Bazley's projection for a perturbed Coulomb problem in three dimensions

A particle in three dimensions has H = −∇² + V with V = V₀ + P, V₀ = −6/r and P = 3r/5 (ħ²/2m = 1). E₀ is its lowest energy. Bound E₀ from below using only matrix elements of 1/P.

Bounds are rounded outwards (lower ones down, upper ones up). Gaps and percentages come from the rounded numbers as printed.

The ground state has no node, so work among radial states. Here ∇²ψ = ψ″ + 2ψ′/r, with weight r².

With V₀ alone the levels are eₙ = −9/(n + 1)², so E₀ ≥ −9. As P > 0, Cauchy–Schwarz gives P ≥ Σ|φᵢ⟩(M⁻¹)ᵢⱼ⟨φⱼ| over the first few eigenfunctions, with Mᵢⱼ = (φᵢ, φⱼ/P). This leaves all other levels unmoved. Here 1/P = 5/(3r). In units of ‖φ₀‖², the weighted integral of rⁿe^(−kr) is 108(n + 2)!/k^(n + 3).

Start with φ₀ = e^(−3r):
  M₀₀ = ∫(5/(3r))e^(−6r) = 5
The lowest level moves to −9 + 1/5 = −44/5, which is under e₁ = −9/4 and so bounds E₀.

Add φ₁ = (1 − 3r/2)e^(−3r/2), of energy −9/4 and squared norm 8:
  M₀₁ = ∫(5/(3r) − 5/2)e^(−9r/2) = 80/9 − 160/27 = 80/27
  M₁₁ = ∫(5/(3r) − 5 + 15r/4)e^(−3r) = 20 − 40 + 30 = 10
On this span the operator is diag(e) + M⁻¹diag(‖φ‖²) = [[−26316/3005, −1728/3005], [−216/3005, −15381/12020]]. Its characteristic equation 60100E² + 603225E + 671004 = 0 has no root below −8.763, which is under e₂ = −1 and so bounds E₀.

Upper bound. Take ψ = φ = e^(−3r). Averaging over the normalized φ², ⟨rⁿ⁺¹⟩/⟨rⁿ⟩ = (n + 3)/6, so ⟨1/r⟩ = 3 and ⟨r⟩ = 1/2. Then
  norm = 1
  kinetic = 9
  potential = ⟨3r/5 − 6/r⟩ = 3/10 − 18 = −177/10
and E₀ ≤ (9 − 177/10) = −87/10 = −8.7.

So −8.763 ≤ E₀ ≤ −8.700, a gap of 21% of the shift that P causes (0.297). Numerically (uncertified) E₀ ≈ −8.7032. On the same scale the lower bounds −9.000, −8.800 and −8.763 miss it by 100%, 33% and 20%, and the upper by 1.1%.